Ground-state bootstrap of three planar rotors with gear-like coupling

The angles φⱼ have period 2π, and nⱼ = −i ∂/∂φⱼ has no cut-off. H = n₁² + n₂² + 0.5n₃² + V, with
  V = −cos 2φ₁ − 0.5 cos(φ₁ + φ₃) − cos 2φ₂ − cos 2φ₃ − 0.5 cos(2φ₂ + φ₃).
Bound the ground energy E₀ on both sides.

Bounds are rounded outwards (lower ones down, upper ones up). Gaps and growth factors come from the printed numbers.

The ground state is invariant under φ₂ → φ₂ + π and (φ₁, φ₂, φ₃) → (−φ₁, −φ₂, −φ₃). For an angle θ, write i[H, θ] = 2κm with [θ, m] = i, and V′ = i[m, V]. The stationarity of m sin tθ is the recursion 2κt⟨m cos tθ m⟩ = ⟨V′ sin tθ⟩ − ½κt³⟨cos tθ⟩. For instance, at t = 1:
  θ = 2φ₁: κ = 4, m = 0.5n₁, V′ = sin 2φ₁ + 0.25 sin(φ₁ + φ₃)
    ⟨m cos θ m⟩ = (4 − 16⟨cos 2φ₁⟩ + ⟨cos(φ₁ − φ₃)⟩ − 4⟨cos 4φ₁⟩ − ⟨cos(3φ₁ + φ₃)⟩)/64
  θ = φ₁ + φ₃: κ = 1.5, m = (2n₁ + n₃)/3, V′ = (8 sin 2φ₁ + 3 sin(φ₁ + φ₃) + 4 sin 2φ₃ + sin(2φ₂ + φ₃))/6
    ⟨m cos θ m⟩ = (3 − 9⟨cos(φ₁ + φ₃)⟩ + 12⟨cos(φ₁ − φ₃)⟩ + ⟨cos(φ₁ − 2φ₂)⟩ − 8⟨cos(3φ₁ + φ₃)⟩ − 3⟨cos(2φ₁ + 2φ₃)⟩ − 4⟨cos(φ₁ + 3φ₃)⟩ − ⟨cos(φ₁ + 2φ₂ + 2φ₃)⟩)/36
  θ = 2φ₂ + φ₃: κ = 4.5, m = (4n₂ + n₃)/9, V′ = (sin(φ₁ + φ₃) + 16 sin 2φ₂ + 4 sin 2φ₃ + 9 sin(2φ₂ + φ₃))/18
    ⟨m cos θ m⟩ = (9 + 16⟨cos φ₃⟩ + ⟨cos(φ₁ − 2φ₂)⟩ − 81⟨cos(2φ₂ + φ₃)⟩ + 4⟨cos(2φ₂ − φ₃)⟩ − ⟨cos(φ₁ + 2φ₂ + 2φ₃)⟩ − 16⟨cos(4φ₂ + φ₃)⟩ − 4⟨cos(2φ₂ + 3φ₃)⟩ − 9⟨cos(4φ₂ + 2φ₃)⟩)/324

For a real periodic F, H is the local energy ε = (H exp F)/exp F plus a positive form in the operators ∂ⱼ − ∂ⱼF. Take
  F = 0.21 cos 2φ₁ + 0.13 cos(φ₁ + φ₃) + 0.21 cos 2φ₂ + 0.37 cos 2φ₃ + 0.07 cos(2φ₂ + φ₃)
  ∂₁F = −0.42 sin 2φ₁ − 0.13 sin(φ₁ + φ₃)
  ∂₂F = −0.42 sin 2φ₂ − 0.14 sin(2φ₂ + φ₃)
  ∂₃F = −0.13 sin(φ₁ + φ₃) − 0.74 sin 2φ₃ − 0.07 sin(2φ₂ + φ₃)
  ε = −0.337 − 0.0588 cos φ₃ − 0.16 cos 2φ₁ − 0.305 cos(φ₁ + φ₃) − 0.1027 cos(φ₁ − φ₃) − 0.16 cos 2φ₂ − 0.26 cos 2φ₃ − 0.00455 cos(φ₁ − 2φ₂) − 0.185 cos(2φ₂ + φ₃) − 0.0259 cos(2φ₂ − φ₃) + 0.0882 cos 4φ₁ + 0.0546 cos(3φ₁ + φ₃) + 0.012675 cos(2φ₁ + 2φ₃) + 0.0481 cos(φ₁ + 3φ₃) + 0.0882 cos 4φ₂ + 0.1369 cos 4φ₃ + 0.00455 cos(φ₁ + 2φ₂ + 2φ₃) + 0.0588 cos(4φ₂ + φ₃) + 0.0259 cos(2φ₂ + 3φ₃) + 0.011025 cos(4φ₂ + 2φ₃)
A sum of squares proves ε ≥ −1.28, so E₀ ≥ −1.28.

At level L, an operator O combines products of up to L of V's exponentials, and of up to L − 1 with one nⱼ. Every state has ⟨O†O⟩ ≥ 0, and the ground state is stationary and has ⟨O†[H, O]⟩ ≥ 0 too. The least and greatest ⟨H⟩ that they allow bound E₀, by exactly checked semidefinite duals. The gap is from the lower bound to the best trial energy, relative to the energy gained from V, −E₀ ≈ 0.685.

L | operators | lower, from ⟨O†O⟩ alone | lower | upper | gap | seconds
1 | 14 | −1.185 | −0.912 | none | 0.33 | 0.1
2 | 90 | −0.721 | −0.698 | 1.196 | 0.019 | 52

Trial states give E₀ ≤ −0.663 (a product state) and E₀ ≤ −0.685 (all |nⱼ| ≤ 9). With constraints left out at level 2:

restriction | lower | distance from the best trial energy grows by
no exponential multiplies an nⱼ | −0.741 | ×4.3
no new operator uses φ₁ + φ₃ | −0.730 | ×3.5
no new operator uses 2φ₂ | −0.729 | ×3.4

The constraints bound other means too. The last two columns are uncertified.

mean of | certified at level 2, with ⟨H⟩ ≤ the trial energy | an optimum of ⟨O†O⟩ ≥ 0 at level 1 | product state
cos(φ₁ + φ₃) | [0.42, 0.60] | 0.49 | 0.49
cos(2φ₂ + φ₃) | [0.214, 0.310] | 0.44 | 0.27
cos 2φ₁ | [0.267, 0.347] | 0.44 | 0.31
cos 2φ₂ | [0.279, 0.346] | 0.45 | 0.32